Heisenberg ring of four spins with a uniform cavity mode

With Pauli matrices X, Y, Z, and no cut-off on the quanta, whose energy is the unit,
H = h + a†a + gV(a + a†), g = 0.2,
h = 0.5(X₁ + X₂ + X₃ + X₄) + 0.25(X₁X₂ + Y₁Y₂ + Z₁Z₂ + X₁X₄ + Y₁Y₄ + Z₁Z₄ + X₂X₃ + Y₂Y₃ + Z₂Z₃ + X₃X₄ + Y₃Y₄ + Z₃Z₄),
V = Z₁ + Z₂ + Z₃ + Z₄.
Enclose the lowest energy E.

Bounds, which may include a small safety margin, are rounded outwards (lower ones down, upper ones up). Gaps come from the printed numbers.

h has the lowest level −2.000. With |A|² = A†A, dropping |a + gV|² leaves h − 0.04V² ≥ −2.084, where
V² = 4 + 2(Z₁Z₂ + Z₁Z₃ + Z₁Z₄ + Z₂Z₃ + Z₂Z₄ + Z₃Z₄).
The bound ignores the commutators
C = [h, V] = −i(Y₁ + Y₂ + Y₃ + Y₄),
D = [V, C] = −2(X₁ + X₂ + X₃ + X₄),
C†C = 4 + 2(Y₁Y₂ + Y₁Y₃ + Y₁Y₄ + Y₂Y₃ + Y₂Y₄ + Y₃Y₄).

Eigenstates have ⟨[H, Va]⟩ = ⟨(C − V)a − gV²⟩ = 0. Adding cg times this and its adjoint turns the square into |a + g(1 − c)V − gcC|², and leaves h − g²[(1 + c²)V² − c(1 − c)D + c²C†C]. Its lowest level, a lower bound on E for any c, is at least −2.067 at c = 0.15, −2.065 at 0.2, −2.064 at 0.25, −2.065 at 0.3 and −2.071 at 0.4 (near the best of eleven values tried, 10 ms in all). For c = 0.25 the operator is
h − 0.0425V² + 0.0075D − 0.0025C†C = −0.18 + 0.485(X₁ + X₂ + X₃ + X₄) + 0.25(X₁X₂ + X₁X₄ + X₂X₃ + X₃X₄) + 0.245(Y₁Y₂ + Y₁Y₄ + Y₂Y₃ + Y₃Y₄) + 0.165(Z₁Z₂ + Z₁Z₄ + Z₂Z₃ + Z₃Z₄) − 0.005(Y₁Y₃ + Y₂Y₄) − 0.085(Z₁Z₃ + Z₂Z₄).

The adiabatic bound works with the coordinate q = (a + a†)/2 instead. The zero-point energy of an oscillator of frequency κ gives a†a ≥ (1 − κ²)q² − (1 − κ)/2, and what is left can be minimized at each q. The lowest level of h + 0.4qV is concave in q, so it lies above its chords, and its slope is at most 1.6 in size. At q = 0, ±0.2, …, ±1 it is at least −2.001, −2.013, −2.05, −2.11, −2.188, −2.281. With κ = 0.7 the worst piece is −2.001 − 0.06q + 0.51q² − 0.15, at q ≈ 0.059, so E ≥ −2.153. A finer and wider grid gives −2.086 at κ = 0.85, and a coherent state at q = 0 gives E ≤ −1.999.

Ritz gives −2.0399 with 1 quantum, −2.04243 with 2 and −2.0425556 with 4. From below, E ≥ x if every 16×16 pivot Fₙ = h + n − x − (n + 1)g²VFₙ₊₁⁻¹V is positive, where a completed square shows Fₙ ≥ n/2 for large n. With that and Ritz at 15 quanta, E is in [−2.0425558, −2.0425557] (50 ms). Relative to the shift from h's level (≈ 0.0426) the gaps are 97% (square), 50% (commutator) and 102% (adiabatic).

uncertified means | h | V² | D | C†C
lowest level at c = 0 | −2.00 | 2.16 | 3.99 | 1.84
at c = 0.25 | −2.00 | 2.16 | 3.99 | 1.84
Ritz state, with ⟨a†a⟩ ≈ 0.025 | −1.98 | 2.13 | 3.91 | 1.96

As g varies, with the lower bounds on the left:
g | square | commutator (c) | adiabatic (κ) | E | coherent state
0.05 | −2.006 | −2.004 (0.25) | −2.006 (0.99) | [−2.003, −2.002] | −1.999
0.1 | −2.021 | −2.016 (0.25) | −2.021 (0.96) | [−2.011, −2.010] | −1.999
0.15 | −2.047 | −2.035 (0.25) | −2.051 (0.9) | [−2.024, −2.023] | −1.999
0.2 | −2.084 | −2.064 (0.25) | −2.086 (0.85) | [−2.043, −2.042] | −1.999
0.3 | −2.197 | −2.153 (0.25) | −2.200 (0.65) | [−2.105, −2.104] | −1.999
0.4 | −2.370 | −2.297 (0.25) | −2.443 (0.2) | [−2.210, −2.209] | −2.030